Bounds from closed walks for the Hubbard model on a chain with four-rings and four sites per cell at n = 1

Spin-½ electrons move on an infinite one-dimensional lattice with sites A, B, C and D in each cell. Each cell's bonds, with the far end's cell offset in brackets, are of four types:
  α: A–B, C–D
  β: A–C
  γ: B–D
  δ: D–B(1)
Coordination numbers are 2 for A and C, and 3 for B and D.

  H = −Σ_bonds t T_ij + Σ_sites U d_i,

with T_ij = Σ_σ (c†_iσ c_jσ + h.c.), n_i = n_i↑ + n_i↓ and d_i = n_i↑ n_i↓. Here t = 1 and U = 6. There is n = 1 electron per site, and e is the ground-state energy per site. What do closed walks prove about e and ⟨d⟩?

Bounds are rounded outwards (lower ones down, upper ones up). Gaps come from the printed bounds, as does the percentage after “at least”, which is rounded down.

The Langer–Mattis bound. The lattice is bipartite, with A and D on one side and B and C on the other, so averaging over particle–hole conjugation makes every ⟨n_iσ⟩ = ½. Then b_iσ = (2n_i,−σ − 1)c_iσ has {b, b†} = 1 and ⟨{c, b†}⟩ = 0, so c and b obey Pauli's principle as two orbitals would. Since d = (c†b + b†c)/4 + n_σ/2, H is quadratic in them apart from U/4 per site, and a level ε of the hopping matrix gives the block [[ε, 0.75], [0.75, 0]] for each spin. Filling the negative levels gives
  e ≥ 1.5 − avg √(ε² + 2.25),
where avg is the mean over that matrix's spectrum. The Fermi sea in a staggered magnetic field ±Δ has ⟨d_i⟩ = ¼ − m_i², m_i being its staggered shift of ⟨n_i↑⟩. With |U|m² ≥ 2Δm − Δ²/|U|,
  e ≤ 1.5 + Δ²/6 − avg √(ε² + Δ²).

At wave number k the levels solve ε⁴ − (5 + 2 cos k)ε² + 1 = 0. Let w count the walks of j steps to each site. Then Σw², averaged over the start, is M_2j = avg ε^2j.
  From A (and likewise C), by j:
    1: 1 on B, C. Σw² = 2.
    2: 2 on A, D; 1 on D(−1). Σw² = 9.
    3: 5 on B; 4 on C; 2 on B(1); 1 on B(−1), C(−1). Σw² = 47.
    4: 11 on D; 9 on A; 7 on D(−1); 2 on A(−1), A(1), D(1); 1 on D(−2). Σw² = 264.
    5: 27 on B; 20 on C; 15 on B(1); 10 on B(−1); 9 on C(−1); 4 on C(1); 2 on B(2); 1 on B(−2), C(−2). Σw² = 1557.
    6: 62 on D; 47 on A; 46 on D(−1); 21 on D(1); 19 on A(−1), A(1); 12 on D(−2); 2 on A(−2), A(2), D(2); 1 on D(−3). Σw² = 9489.
  From B (and likewise D), by j:
    1: 1 on D(−1), A, D. Σw² = 3.
    2: 3 on B; 2 on C; 1 on B(−1), C(−1), B(1). Σw² = 16.
    3: 6 on D; 5 on D(−1), A; 2 on A(−1); 1 on D(−2), A(1), D(1). Σw² = 93.
    4: 16 on B; 11 on C; 8 on B(−1), B(1); 7 on C(−1); 2 on C(1); 1 on B(−2), C(−2), B(2). Σw² = 561.
    5: 35 on D; 31 on D(−1); 27 on A; 15 on A(−1); 11 on D(1); 10 on D(−2), A(1); 2 on A(−2); 1 on D(−3), A(2), D(2). Σw² = 3468.
    6: 93 on B; 62 on C; 56 on B(−1), B(1); 46 on C(−1); 21 on C(1); 13 on B(−2), B(2); 12 on C(−2); 2 on C(2); 1 on B(−3), C(−3), B(3). Σw² = 21811.
So M_2 = (2 × 2 + 2 × 3)/4 = 2.5, M_4 = (2 × 9 + 2 × 16)/4 = 12.5, M_6 = (2 × 47 + 2 × 93)/4 = 70, M_8 = (2 × 264 + 2 × 561)/4 = 412.5, M_10 = 2512.5 and M_12 = 15650.

In x = ε², the square root has negative even derivatives and positive odd ones. So Gauss's quadrature overestimates its mean, and Radau's, with an extra node at x = 0, underestimates it.
  One Gauss node, at M_2: e ≥ 1.5 − √(2.5 + 2.25) ≥ −0.6795.
  One Radau node, at M_4/M_2 = 5 with weight M_2²/M_4 = 0.5, and Δ = 2.6: 1.5 + 169/150 − (0.5) × 2.6 − (0.5)√(5 + 6.76) gives e ≤ −0.3879.
More nodes are zeros of the orthogonal polynomials P_(j+1) = εP_j − a_j P_(j−1), with a_j = 2.5, 2.5, 1.2, 32/15, 95/48, 225/304. Each sum is of weight × square root, and its bound is certified from unrounded values.
  Gauss, to M_6: 5x² − 31x + 15 = 0 at 0.52901 and 5.67099; 0.61669 × 1.66704 + 0.38331 × 2.81443 ≈ 2.10685, so e ≥ −0.6069.
  Radau, to M_8, Δ = 2.6: 3x² − 25x + 41 = 0 at 2.244573 and 6.088760; 0.390244 × 2.600000 + 0.315453 × 3.000762 + 0.294303 × 3.584517 ≈ 3.016168, so e ≤ −0.3895.
  Gauss, to M_10: 16x³ − 165x² + 415x − 95 = 0 at 0.25392, 3.64714 and 6.41144; 0.51388 × 1.58238 + 0.27030 × 2.42840 + 0.21582 × 2.94303 ≈ 2.10471, so e ≥ −0.6048.
  Radau, to M_12, Δ = 2.6: 19x³ − 210x² + 610x − 305 = 0 at 0.62809, 3.94338 and 6.48116; 0.24590 × 2.60000 + 0.29435 × 2.71810 + 0.26188 × 3.27160 + 0.19787 × 3.63884 ≈ 3.01620, so e ≤ −0.3895.
Walks of 16, 24 or 32 steps give −0.6047 ≤ e ≤ −0.3895, in <0.1 s. By Radau's rule the lower formula is at most −0.6046.

Anderson's bound instead spreads one cell of H − μN over equivalent terms of an operator h on the sites D0 A1 B1 C1 D1 B2, numbered from 1, and takes its lowest level over all particle numbers. Sites are named by position, so B1 is site B of cell 1. The best weights, at μ = 3, round to
  h = −2(T_23 + T_45)/2 − T_24 − T_35 − (T_13 + T_56)/2 + 12(d_2 + d_4)/2 + 0.1(d_1 + d_6)/2 + 11.9(d_3 + d_5)/2 − 6(n_2 + n_4)/2 − 0.05(n_1 + n_6)/2 − 5.95(n_3 + n_5)/2.
With 0, 1, 2, … electrons the lowest levels are about 0.00, −5.01, −9.32, −11.57, −13.76, −13.87, −14.014, −13.87, −13.76, −11.57, −9.32, −5.01, 0.00. The proved minimum gives e ≥ [−14.0138 + 3 × 4]/4 ≥ −0.5035.
Below, U varies, and the best bounds' gap is relative to |upper bound|.
U | Langer–Mattis | cluster | upper bound | gap
1.5 | −1.0235 | −1.0461 | −0.9407 | 8.8%
3 | −0.8381 | −0.7952 | −0.6620 | 20%
6 | −0.6047 | −0.5035 | −0.3895 | 29%
12 | −0.3718 | −0.2757 | −0.2047 | 35%
24 | −0.2017 | −0.1415 | −0.1037 | 36%
The cluster is better at U = 3, 6, 12 and 24. At large U the two formulas tend to −5/|U| and −2.5/|U|.

At U = 6, a matrix-product state of bond dimension 100 improves the upper bound to −0.4696, so at least 37% of the gap between the two 32-step bounds lies on the upper side. Thus −0.5035 ≤ e ≤ −0.4696. The lower bound comes from the cluster, as worked above. Since e is concave in U with slope ⟨d⟩, the chord to U = 12 gives ⟨d⟩ ≥ (−0.2757 + 0.4696)/6 ≥ 0.032, and that to U = 3 gives ⟨d⟩ ≤ (−0.4696 + 0.7952)/3 ≤ 0.109. Uncertified, the lower formula's slope is 0.059, and the best trial state has 0.060.